Sums of squares for a spin-½ chain with XXZ, XZ and ZZ terms

Each site n ∈ ℤ has a spin ½, with Pauli matrices Xₙ, Yₙ, Zₙ, and

H = Σₙ [−XₙXₙ₊₁Zₙ₊₂ − 0.25 XₙZₙ₊₁ + 0.25 ZₙZₙ₊₁].

Bound the ground-state energy per site, e, by writing H as a constant plus squares.

Bounds are rounded outwards (lower ones down, upper ones up). Gaps come from the printed numbers, unless stated otherwise.

Term by term, e ≥ −1.5. Anticommuting terms do better, with a term shared among its translates where that helps: (−0.5X₁X₂Z₃ + 0.25Z₂Z₃ − 0.5X₃X₄Z₅ − 0.25X₃Z₄)² = 0.625, so e ≥ −√0.625 ≥ −0.791.

A square A†A has a nonnegative mean, and a Pauli string's lies in [−1, 1]. Write ≃ for equality once summed over translates.
A = 6 − 2iY₂Z₃ + 3Z₂Z₃ − 4X₁X₂Z₃ − X₂X₃Z₄ − 3X₃X₄Z₅ has A†A = 75 − 12X₂ − 16X₁Z₂ + 36Z₂Z₃ − 48X₁X₂Z₃ − 12X₂X₃Z₄ + 6Y₂Y₃Z₄ − 36X₃X₄Z₅ + 12Y₂Y₃X₄Z₅ ≃ 75 − 12X₁ − 16X₁Z₂ + 36Z₁Z₂ − 96X₁X₂Z₃ + 6Y₁Y₂Z₃ + 12Y₁Y₂X₃Z₄.
B = 11 + 4iY₁Z₂ − 5X₂Z₃ + 2Z₂Z₃ − 4X₁X₂Z₃ − 5X₂X₃Z₄ − 6X₃X₄Z₅ has B†B = 243 + 40X₁ − 110X₂Z₃ + 44Z₂Z₃ − 88X₁X₂Z₃ − 40Y₁Y₂Z₃ − 110X₂X₃Z₄ + 20Y₂Y₃Z₄ − 132X₃X₄Z₅ − 40Y₁Y₂X₃Z₄ ≃ 243 + 40X₁ − 110X₁Z₂ + 44Z₁Z₂ − 330X₁X₂Z₃ − 20Y₁Y₂Z₃ − 40Y₁Y₂X₃Z₄.
The summand of H is then ≃ 0.0051 A†A + 0.00153 B†B − 0.75429 − 0.0001 X₁Z₂ − 0.00092 Z₁Z₂ − 0.0055 X₁X₂Z₃, so e ≥ −0.75429 − 0.0001 − 0.00092 − 0.0055 = −0.76081.

Matrix-product states of bond dimension χ give e ≤ −0.632 (χ = 2), −0.658 (χ = 4) and −0.659 (χ = 8 to 32). From its unrounded means, the best has ⟨A†A⟩ = 8.0 and ⟨B†B⟩ = 36.5. With their weights these contribute 0.041 + 0.056 = 0.097 to its excess of about 0.102 over −0.76081, and the leftover strings the rest. The best product state found has −0.508, which puts the correlation energy at about 0.151. Gaps to −0.659 below are fractions of that.

A semidefinite program finds the best squares built from all strings, of limited length, in a window of sites, with leftover terms of H bounded by their size:

most factors | most sites spanned | window | strings | e ≥ | gap | time
1 | 1 | 4 | 13 | −1.354 | 460% | 0.02 s
1 | 1 | 12 | 37 | −1.354 | 460% | 0.03 s
2 | 2 | 4 | 40 | −0.860 | 133% | 0.03 s
2 | 2 | 10 | 112 | −0.829 | 113% | 0.4 s
2 | 3 | 6 | 100 | −0.765 | 70% | 0.2 s
3 | 3 | 4 | 112 | −0.860 | 133% | 0.2 s
3 | 3 | 6 | 208 | −0.688 | 19% | 3 s
2 | 3 | 10 | 184 | −0.759 | 66% | 2 s

So −0.688 ≤ e ≤ −0.659. The lower bound comes from the row (3, 3, 6), by a separate certificate that is not printed. The row (2, 3, 6) falls from −0.765 to −0.825 when the squares may not use Xₙ anywhere, −0.820 without XₙZₙ₊₁, −0.815 without XₙZₙ₊₂, −0.808 without YₙZₙ₊₁, −0.771 without ZₙZₙ₊₁, −0.769 without the identity and −0.769 without YₙZₙ₊₂. Dropping XₙYₙ₊₁ alone widens its unrounded gap by under 2%. Other strings, which it uses no more than these, were not tested.

uncertified mean | best row's optimum | trial state
XₙXₙ₊₁Zₙ₊₂ | 0.514 | 0.460
XₙZₙ₊₁ | 0.232 | 0.265
ZₙZₙ₊₁ | −0.460 | −0.531
Xₙ | 0.194 | 0.220
YₙYₙ₊₁Zₙ₊₂ | 0.396 | 0.418
YₙYₙ₊₁Xₙ₊₂Zₙ₊₃ | 0.042 | 0.061